The ground-state spin of spins 2 and 5/2 on a triangulated polyhedron with 11 vertices

Sites 1, 2, 4, 6, 8, 9, 10, 11 have spin s = 5/2; sites 3, 5, 7 have spin s = 2. H = Σ J Sᵢ·Sⱼ over 27 bonds:
J = 4 on 2–3, 2–7, 3–4, 3–9, 3–11, 4–5, 5–6, 5–8, 5–9, 6–7, 7–8, 7–11
J = 1 on 1–2, 1–4, 1–6, 2–4, 2–6, 2–11, 4–6, 4–9, 6–8, 8–9, 8–10, 8–11, 9–10, 9–11, 10–11
Without diagonalizing, which total spin from 0 to 26 has the least energy E(S)? M is the total Sᶻ.

Bounds, including those in the coupled state's steps, are rounded outwards (lower ones down, upper ones up). Differences and the percentage come from the printed bounds.

Lieb–Mattis fails on the loop 1–2–4–1, with its 3 antiferromagnetic bonds. A best collinear state turns 2, 4, 6, 8, 9, 11 down and frustrates 9 bonds, for an energy −333.75 + 2×56.25 = −221.25 and |M| = 4.

S(A) sums the spins on the sites A, and a ⊗ b → c gives the sizes of two spins and of their sum. In a coupled state Sᵢ acts as gᵢS(A) (projection theorem), with g = 1 at first. Joining A to B adds the energy K times the product S(A)·S(B), where K = Σ J gᵢgⱼ over the bonds between them:
  Align S(1,3,5) to 13/2: g = 4/13 for s = 2 and 5/13 for s = 5/2.
  Align S(2,6,8,11) to 10: g = 1/4, inner bonds 4×1×6.25 = 25.
  S(2,6,8,11) with S₇, 10 ⊗ 2 → 8: product (72 − 110 − 6)/2 = −22, K = 4×4×(1/4) = 4, energy −88; g scales by (110 − 22)/72 = 11/9 and −2/9.
  S(2,6,7,8,11) with S₉, 8 ⊗ 5/2 → 21/2: product (120.75 − 72 − 8.75)/2 = 20, K = 2×1×(11/36) = 11/18, energy 110/9; g scales by (72 + 20)/120.75 = 16/21 and 5/21.
  S(2,6,7,8,9,11) with S₁₀, 21/2 ⊗ 5/2 → 8: product (72 − 120.75 − 8.75)/2 = −28.75, K = 2×1×(44/189) + 1×(5/21) = 19/27, energy −2185/108; g scales by (120.75 − 28.75)/72 = 23/18 and −5/18.
  S(2,6…11) with S₄, 8 ⊗ 5/2 → 21/2: product (120.75 − 72 − 8.75)/2 = 20, K = 2×1×(506/1701) + 1×(115/378) = 437/486, energy 4370/243; g scales by (72 + 20)/120.75 = 16/21 and 5/21.
  S(1,3,5) with S(2,4,6…11), 13/2 ⊗ 21/2 → 4: product (20 − 48.75 − 120.75)/2 = −74.75, K = 2×1×(8096/35721)×(5/13) + 1×(5/21)×(5/13) + 4×4×(8096/35721)×(4/13) + 2×4×(5/21)×(4/13) + 2×4×(920/3969)×(4/13) > 2.53836, energy < −189.742.
So min E ≤ 25 − 88 + 110/9 − 2185/108 + 4370/243 − 189.742 < −242.76, with S = 4. A matrix-product state certifies E(4) ≤ −247.53. Any sector with a lower bound above that is out.

Split H − 17M into solvable pieces, whose minima add up to a lower bound. M′ is a piece's own M:
  S₁·S₂ − 4M′ is least at 5/2 ⊗ 5/2 → 3: −2.75 − 4×3 = −14.75; likewise S₁·S₄, S₁·S₆, S₈·S₁₀, S₉·S₁₀ and S₁₀·S₁₁
  0.5 S₃·S(2,4,9,11) is least at 2 ⊗ 10 → 8: 0.5×(−22) = −11; likewise S₅·S(4,6,8,9) and S₇·S(2,6,8,11)
  0.5 S(2,3,4)² − 3M′ is least at spin 2: 0.5×6 − 3×2 = −3; likewise S(2,6,7)², S(3,9,11)², S(4,5,6)², S(5,8,9)² and S(7,8,11)²
  0.25 S(2,3,11)² − 1.5M′ is least at spin 2: 0.25×6 − 1.5×2 = −1.5; likewise S(2,7,11)², S(3,4,9)², S(4,5,9)², S(5,6,8)² and S(6,7,8)²
  2 S(2,11)·S(3,7) − 4M′ is least at 5 ⊗ 4 → 1: 2×(−24) − 4×1 = −52; likewise S(3,5)·S(4,9) and S(5,7)·S(6,8)
Bonds in several pieces get their full J: 2 + 1 + 2×0.5 = 4 on 2–3; 2×0.5 = 1 on 2–11 (and bonds equivalent by symmetry). The pieces' fields total 3×4 = 12 on 1, 10; 2×4 + 2×3 + 2×1.5 = 17 on 2…9, 11. The field missing on single spins costs at most 2×5×(5/2) = 25. Subtract the squares' s(s+1) terms, 105.75. The sum is −6×14.75 − 3×11 − 6×3 − 6×1.5 − 3×52 − 25 − 105.75 = −435.25, so at M = S, E(S) ≥ −435.25 + 17S. That reaches −247.53 at S ≈ 11.04, and excludes S ≥ 12.

A moment bound minimizes ⟨H⟩ requiring only ⟨O†O⟩ ≥ 0 for spin polynomials O of a given degree (at degree 3, scalars and vectors on connected sites), and that S² acts as S(S+1) in the moments used. Optimality adds two facts about a sector's lowest state: ⟨[H, Sᵢ·Sⱼ×Sₖ]⟩ = 0, and ⟨[O, [H, O]]⟩ ≥ 0 for O = Σ c Sᵢ·Sⱼ. Certified bounds on E(S) (costs are for S = 4), with a dash where one wasn't run:
S | multiplets | degree 1 (10 moments, <0.1 s) ≥ | degree 2 (181, 0.2 s) ≥ | + optimality (181, 0.4 s) ≥ | + degree 3 (1730, 9 s) ≥ | trial ≤
0 | 242,725 | −278.36 | −219.77 | – | – | –
1 | 706,075 | −293.79 | −228.00 | – | – | –
2 | 1,106,320 | −304.03 | −235.42 | – | – | –
3 | 1,411,431 | −313.20 | −242.01 | −241.97 | −241.38 | −241.27
4 | 1,602,435 | −321.46 | −247.73 | −247.70 | −247.54 | −247.53
5 | 1,675,080 | −317.65 | −244.00 | −243.94 | −243.71 | −243.69
6 | 1,638,945 | −312.91 | −239.44 | – | – | –
7 | 1,514,415 | −307.35 | −234.10 | – | – | –
8 | 1,328,319 | −300.95 | −227.95 | – | – | –
9 | 1,109,197 | −293.69 | −220.99 | – | – | –
10 | 883,120 | −285.55 | −213.19 | – | – | –
11 | 670,735 | −276.48 | −204.51 | – | – | –
The spins not listed are already excluded.

Degree 1 removes none; degree 2 removes S = 0 to 3 and 5 to 11. E(4) is enclosed to 0.01 (0.0040% of 247.53). So the ground state has S = 4, as the collinear state suggests. The lowest level of another spin lies between −243.71 + 247.53 = 3.82 and −243.69 + 247.54 = 3.85 higher.

Uncertified mean ⟨Sᶻᵢ⟩ at M = S = 4 in the last relaxation (trial state in brackets): −1.98 (−1.98) on {1,10}, 2.11 (2.11) on {2,4,6,8,9,11}, −1.56 (−1.56) on {3,5,7}. Over all sites they add up to M, apart from rounding.